Temple and Schur bounds for Mn₃Ni₂ as a 5-site fragment of the triangular lattice

Sites 1, 2, 3 are Mn²⁺ (s = 5/2); sites 4, 5 are Ni²⁺ (s = 1). H = Σ J Sᵢ·Sⱼ over 5 bonds (model values, cm⁻¹):
J = 9 on 1–4
J = 8 on 3–4
J = 6 on 1–3, 2–3
J = −4 on 4–5
Bound E(S), the lowest energy of total spin S, and find the ground state's spin.

Bounds are rounded outwards (lower ones down, upper ones up), and the squared elements w and the terms of Schur's sum are rounded up. Errors and differences come from the printed numbers.

With S(…) summing spins, H is H₀ = 9 S₁·S₄ + 6 S(1,2,4)·S₃ plus V = 2 S₃·S₄ − 4 S₄·S₅. If S(1,4), S(1,2,4) and S(1,2,3,4) have spins a, b and c, H₀ has Kambe's levels ε = 4.5 a(a+1) − 3 b(b+1) + 3 c(c+1) − 74.625. Piece by piece,
  2 S₃·S₄ ≥ −2×1×(5/2 + 1) = −7
  −4 S₄·S₅ ≥ −4×1×1 = −4
So V ≥ −7 − 4 = −11.

By Weyl, a sector's nth level is at least its nth ε − 11; ρ is this bound for n = 2. Its first Kambe state has ⟨H⟩ = η ≥ E, where each bond of V adds J × projection factors × the dot product of the groups it joins. V's squared elements w to other states follow from 6j symbols, and only nonzero ones are listed. Temple gives E ≥ η − Σw/(ρ − η) if η < ρ. The Schur complement gives E ≥ L if L < ρ and Σ w/(ε − 11 − L) ≤ η − L.

S = 1/2, 18 multiplets: (a, b, c) = (3/2, 4, 3/2) at ε = −106.5, (3/2, 3, 1/2) at −91.5, (5/2, 4, 3/2) at −84, (3/2, 3, 3/2) at −82.5, …
  η = −106.5 + 2×(−3/20)×(−25/2) − 4×(−3/10)×(−5/2) = −105.75, and ρ = −102.5.
  To (3/2, 3, 1/2) at −91.5: w = 4²×9/140 < 1.029
  To (5/2, 4, 3/2) at −84: w = (5×2 − 2×4)²×7/96 < 0.2917
  To (3/2, 3, 3/2) at −82.5: w = (3×2 + 2×4)²×9/448 = 3.9375
  To (5/2, 3, 1/2) at −69: w = 4²×1/90 < 0.1778
  To (5/2, 3, 3/2) at −60: w = (3×2 + 2×4)²×1/288 < 0.6806
  Temple: E ≥ −105.75 − 6.1166/3.25 ≥ −107.633.
  Schur: L = −106.374 works, as 1.029/3.874 + 0.2917/11.374 + 3.9375/12.874 + 0.1778/26.374 + 0.6806/35.374 ≤ 0.2657 + 0.0257 + 0.3059 + 0.0068 + 0.0193 = 0.6234 ≤ 0.624.

S = 3/2, 33 multiplets: (a, b, c) = (3/2, 4, 3/2) at ε = −106.5, (5/2, 5, 5/2) at −99, (3/2, 3, 1/2) at −91.5, (3/2, 4, 5/2) at −91.5, …
  η = −106.5 + 2×(−3/20)×(−25/2) − 4×(−3/10)×(−1) = −103.95, and ρ = −110.
  To (5/2, 5, 5/2) at −99: w = 4²×154/225 < 10.952
  To (3/2, 3, 1/2) at −91.5: w = 4²×9/56 < 2.5715
  To (3/2, 4, 5/2) at −91.5: w = 4²×27/400 = 1.08
  To (5/2, 4, 3/2) at −84: w = (25×2 − 4×4)²×7/2400 < 3.3717
  To (3/2, 3, 3/2) at −82.5: w = (15×2 + 4×4)²×9/11200 < 1.7004
  To (5/2, 3, 1/2) at −69: w = 4²×1/36 < 0.44445
  To (5/2, 4, 5/2) at −69: w = 4²×7/200 = 0.56
  To (3/2, 3, 5/2) at −67.5: w = 4²×9/2800 < 0.051429
  To (5/2, 3, 3/2) at −60: w = (15×2 + 4×4)²×1/7200 < 0.29389
  To (5/2, 3, 5/2) at −45: w = 4²×1/1800 < 0.0088889
  Temple fails, as η ≥ ρ.
  Schur: L = −111.588 works, as 10.952/1.588 + 2.5715/9.088 + 1.08/9.088 + 3.3717/16.588 + 1.7004/18.088 + 0.44445/31.588 + 0.56/31.588 + 0.051429/33.088 + 0.29389/40.588 + 0.0088889/55.588 ≤ 6.89673 + 0.28296 + 0.11884 + 0.20327 + 0.09401 + 0.01408 + 0.01773 + 0.00156 + 0.00725 + 0.00016 = 7.63659 ≤ 7.638.

S = 7/2, 42 multiplets: (a, b, c) = (5/2, 5, 5/2) at ε = −99, (3/2, 4, 5/2) at −91.5, (7/2, 6, 7/2) at −82.5, (5/2, 5, 7/2) at −78, …
  η = −99 + 2×(2/35)×(−15) − 4×(24/245)×(5/2) = −4983/49, between −101.69388 and −101.69387, and ρ = −102.5.
  To (3/2, 4, 5/2) at −91.5: w = (7×2 − 2×4)²×11/378 < 1.0477
  To (7/2, 6, 7/2) at −82.5: w = 4²×1755/2156 < 13.025
  To (5/2, 5, 7/2) at −78: w = 4²×162/12005 < 0.21592
  To (3/2, 4, 7/2) at −70.5: w = 4²×1/105 < 0.15239
  To (5/2, 4, 5/2) at −69: w = (7×2 − 2×4)²×11/21609 < 0.018326
  To (7/2, 5, 5/2) at −67.5: w = (7×2 + 2×4)²×75/4802 < 7.5594
  To (5/2, 4, 7/2) at −48: w = 4²×2/12005 < 0.0026656
  To (7/2, 5, 7/2) at −46.5: w = 4²×135/9604 < 0.22491
  To (7/2, 4, 5/2) at −37.5: w = (7×2 − 2×4)²×25/129654 < 0.0069416
  To (7/2, 4, 7/2) at −16.5: w = 4²×5/79233 < 0.0010097
  Temple fails, as η ≥ ρ.
  Schur: L = −103.973 works, as 1.0477/1.473 + 13.025/10.473 + 0.21592/14.973 + 0.15239/22.473 + 0.018326/23.973 + 7.5594/25.473 + 0.0026656/44.973 + 0.22491/46.473 + 0.0069416/55.473 + 0.0010097/76.473 ≤ 0.71127 + 1.24368 + 0.01443 + 0.00679 + 0.00077 + 0.29677 + 0.00006 + 0.00484 + 0.00013 + 0.00002 = 2.27876 ≤ 2.27912.

S = 5/2, 42 multiplets: (a, b, c) = (3/2, 4, 3/2) at ε = −106.5, (5/2, 5, 5/2) at −99, (3/2, 4, 5/2) at −91.5, (5/2, 4, 3/2) at −84, …
  η = −106.5 + 2×(−3/20)×(−25/2) − 4×(−3/10)×(3/2) = −100.95, and ρ = −110.
  To (5/2, 5, 5/2) at −99: w = 4²×2156/2025 < 17.04
  To (3/2, 4, 5/2) at −91.5: w = 4²×21/200 = 1.68
  To (5/2, 4, 3/2) at −84: w = (25×2 + 6×4)²×7/2400 < 15.98
  To (3/2, 3, 3/2) at −82.5: w = (5×2 − 2×4)²×81/11200 < 0.02893
  To (5/2, 4, 5/2) at −69: w = 4²×49/900 < 0.8712
  To (3/2, 3, 5/2) at −67.5: w = 4²×1/200 = 0.08
  To (5/2, 3, 3/2) at −60: w = (5×2 − 2×4)²×1/800 = 0.005
  To (5/2, 3, 5/2) at −45: w = 4²×7/8100 < 0.01383
  Temple fails, as η ≥ ρ.
  Schur: L = −111.766 works, as 17.04/1.766 + 1.68/9.266 + 15.98/16.766 + 0.02893/18.266 + 0.8712/31.766 + 0.08/33.266 + 0.005/40.766 + 0.01383/55.766 ≤ 9.649 + 0.1814 + 0.9532 + 0.0016 + 0.0275 + 0.0025 + 0.0002 + 0.0003 = 10.8157 ≤ 10.816.

Diagonalization certifies −106.03383 ≤ E(1/2) ≤ −106.03382. Errors from that upper end, relative to η − E ≈ −105.75 + 106.03382 = 0.28382, with Schur and Ritz keeping the lowest Kambe states exactly:
  Weyl: ≥ −117.5 (4040%)
  Temple: ≥ −107.633 (563%)
  1 state: ≥ −106.374 (120%), ≤ −105.75 (100%)
  2 states: ≥ −106.176 (50%), ≤ −105.816 (77%)
  3 states: ≥ −106.223 (67%), ≤ −105.838 (69%)
  5 states: ≥ −106.0386 (1.7%), ≤ −106.022 (4.2%)
  10 states: ≥ −106.03389 (0.025%), ≤ −106.03339 (0.15%)
Schur's bound holds at every size, but need not rise with it.
Second-order perturbation theory, −105.75 − 1.029/15 − 0.2917/22.5 − 3.9375/24 − 0.1778/37.5 − 0.6806/46.5 ≈ −106.015, is too high by 6.6% of η − E.

For other spins Weyl gives E(9/2) ≥ −93.5 from (7/2, 6, 7/2), E(11/2) ≥ −66.5 from (7/2, 6, 9/2), E(13/2) ≥ −33.5 from (7/2, 6, 11/2), and no less for the rest. That leaves S = 1/2, 3/2 and 5/2 open. With every sector diagonalized, E(3/2) ≤ −106.1173 and any other spin has E ≥ −106.03383, so 3/2 is lowest, by at least 0.08347 cm⁻¹.